Bounds on the magnetization curve of the spin-1/2 Heisenberg antiferromagnet on a five-coordinated tetragonal net, J = (1, 1, 1/2)

Spins 1/2 sit on an infinite five-coordinated tetragonal net. Its 3D cell has eight sites (A1 to A8), and A7(−1,−1,1) is A7 shifted by (−1,−1,1) cells. Each cell's 20 bonds form three symmetry classes:
class 1, J₁ = 1: A1–A2, A1–A8, A2–A5, A3–A4, A3–A7(−1,−1,1), A4–A6(−1,−1,0), A5–A8(0,0,1), A6–A7 (making chains)
class 2, J₂ = 1: A1–A4, A1–A7(−1,0,1), A2–A3, A2–A6(0,−1,0), A3–A8(0,−1,0), A4–A5(−1,0,0), A5–A7(0,0,1), A6–A8 (making squares)
class 3, J₃ = 1/2: A1–A3(0,0,−1), A2–A4(1,0,−1), A5–A6, A7–A8(1,0,0) (making dimers)
H = Σ J Sᵢ·Sⱼ − h Σ Sᶻᵢ counts each bond once, with ħ = 1. Bound the ground-state energy per site e at every h ≥ 0, and the field h* at which all spins become polarized.

Decimal bounds and ranges are rounded outwards (lower ends down, upper ends up), the cone's coefficient of sin²θ up and its highest h down. Gaps come from the rounded bounds.

Let c₁, c₂, c₃ be the mean of ⟨S·S⟩ over each class, and m that of ⟨Sᶻ⟩. Then e = c₁ + c₂ + (1/4)c₃ − hm. A piece with total spin T has Tᶻ ≤ T, so any rising line under its levels, plotted against T, is an operator inequality in Tᶻ. Averaged over the piece's symmetry copies, it holds for these means in any state. S₁, S₂, … are a piece's spins as listed, and a sum of spins shares its letter with its quantum number.

The bond A1–A2 has levels −3/4, 1/4 at T = 0, 1, so c₁ ≥ max[−3/4, 2m − 3/4].
The bond A1–A4 likewise gives c₂ ≥ max[−3/4, 2m − 3/4].
The bond A1–A3(0,0,−1) likewise gives c₃ ≥ max[−3/4, 2m − 3/4].
(a) On the four-arm star {A1, A2, A4, A8, A7(−1,0,1)}, K = S₂+S₃+S₄+S₅ and T = S₁+K give S₁·K = (1/2)T(T+1) − (1/2)K(K+1) − 3/8. Its lowest level for each T is −1, −3/2, 1 at T = 1/2, 3/2, 5/2, and Tᶻ averages to 5m. So
  2c₁ + 2c₂ ≥ max[−3/2, (25/2)m − 21/4].
(b) On the square {A1, A3, A2, A4} (opposite corners first), K = S₁+S₂, L = S₃+S₄ and T = K+L give K·L = (1/2)T(T+1) − (1/2)L(L+1) − (1/2)K(K+1). Its lowest level for each T is −2, −1, 1 at T = 0, 1, 2, and Tᶻ averages to 4m. So
  2c₁ + 2c₂ ≥ max[−2, 4m − 2, 8m − 3].
(c) On the five-arm star {A1, A2, A4, A8, A3(0,0,−1), A7(−1,0,1)}, K = S₂+…+S₆ and T = S₁+K give S₁·K = (1/2)T(T+1) − (1/2)K(K+1) − 3/8. Its lowest level for each T is −3/4, −5/4, −7/4, 5/4 at T = 0, 1, 2, 3, and Tᶻ averages to 6m. So
  2c₁ + 2c₂ + c₃ ≥ max[−7/4, 18m − 31/4].

Minimizing e under these, with c₁ ≤ 1/4, c₂ ≤ 1/4, c₃ ≤ 1/4 and |m| ≤ 1/2, gives a broken line:
h | optimal c₁, c₂, c₃ | optimal m | e ≥
0 to 1 | −1/4, −1/2, −1/4 | 1/8 | −13/16 − (1/8)h
1 to 5/2 | −1/4, −5/12, −5/12 | 1/6 | −37/48 − (1/6)h
5/2 to 9/2 | −1/4, −1/4, −1/4 | 1/4 | −9/16 − (1/4)h
above 9/2 | 1/4, 1/4, 1/4 | 1/2 | 9/16 − (1/2)h
As e is concave in h, and its slope is at least −1/2, only the corners need proof, each by a positive combination of the inequalities:
  h = 0: e = (1/2)(c₁ + c₂) + (1/4)(2c₁ + 2c₂ + c₃) ≥ −3/8 − 7/16 = −13/16
  h = 1: e = (1/2)(c₁ + c₂ − 2m) + (1/4)(2c₁ + 2c₂ + c₃) ≥ −1/2 − 7/16 = −15/16
  h = 5/2: e = (1/4)(c₃ − 2m) + (c₁ + c₂ − 2m) ≥ −3/16 − 1 = −19/16
  h = 9/2: e = (c₁ − 2m) + (c₂ − 2m) + (1/4)(c₃ − 2m) ≥ −3/4 − 3/4 − 3/16 = −27/16

Trial states give upper bounds. In the cone state the spins have azimuth 0° at A1, 140° at A2, 330° at A3, 190° at A4, 280° at A5, 45° at A6, 265° at A7, 215° at A8, advancing by 280°, 75° and 205° per cell along the axes, and one polar angle θ. So e ≤ −0.4779 sin²θ + (9/16) cos²θ − (1/2)h cos θ, which is least at cos θ ≈ 0.2403 h, up to 1.
State 1 has each class-2 square at its lowest level with T = Tᶻ = 0: c₁ = 0, c₂ = −1/2, c₃ = 0 and m = 0, so e ≤ −1/2.
State 2 has all spins up: c₁ = 1/4, c₂ = 1/4, c₃ = 1/4 and m = 1/2, so e ≤ 9/16 − (1/2)h.

The pieces are added one at a time below. Gaps are relative to 0.500, the size of the trial energy at h = 0. The last column is what the inequalities allow once e is at most the trial energy, before that is rounded.
h | e ≥ from bonds | with (a) | with (b) | with (c) | e ≤ | gap | m over its saturated value
0 | −1.688 | −0.938 | −0.938 | −0.813 | −0.500 (state 1) | 63% | ≤ 0.53
1 | −1.688 | −1.032 | −1.000 | −0.938 | −0.537 (cone) | 80% | ≤ 0.66
2 | −1.688 | −1.219 | −1.125 | −1.105 | −0.718 (cone) | 77% | ≤ 0.78
3 | −1.688 | −1.407 | −1.313 | −1.313 | −1.018 (cone) | 59% | 0.13 to 0.90
4 | −1.688 | −1.594 | −1.563 | −1.563 | −1.439 (cone) | 25% | 0.33 to 1.00

Above h = 9/2 the lower bound equals the polarized state's energy, so h* ≤ 9/2. The cone is lower than that state up to h = 4.161. So 4.161 ≤ h* ≤ 4.500.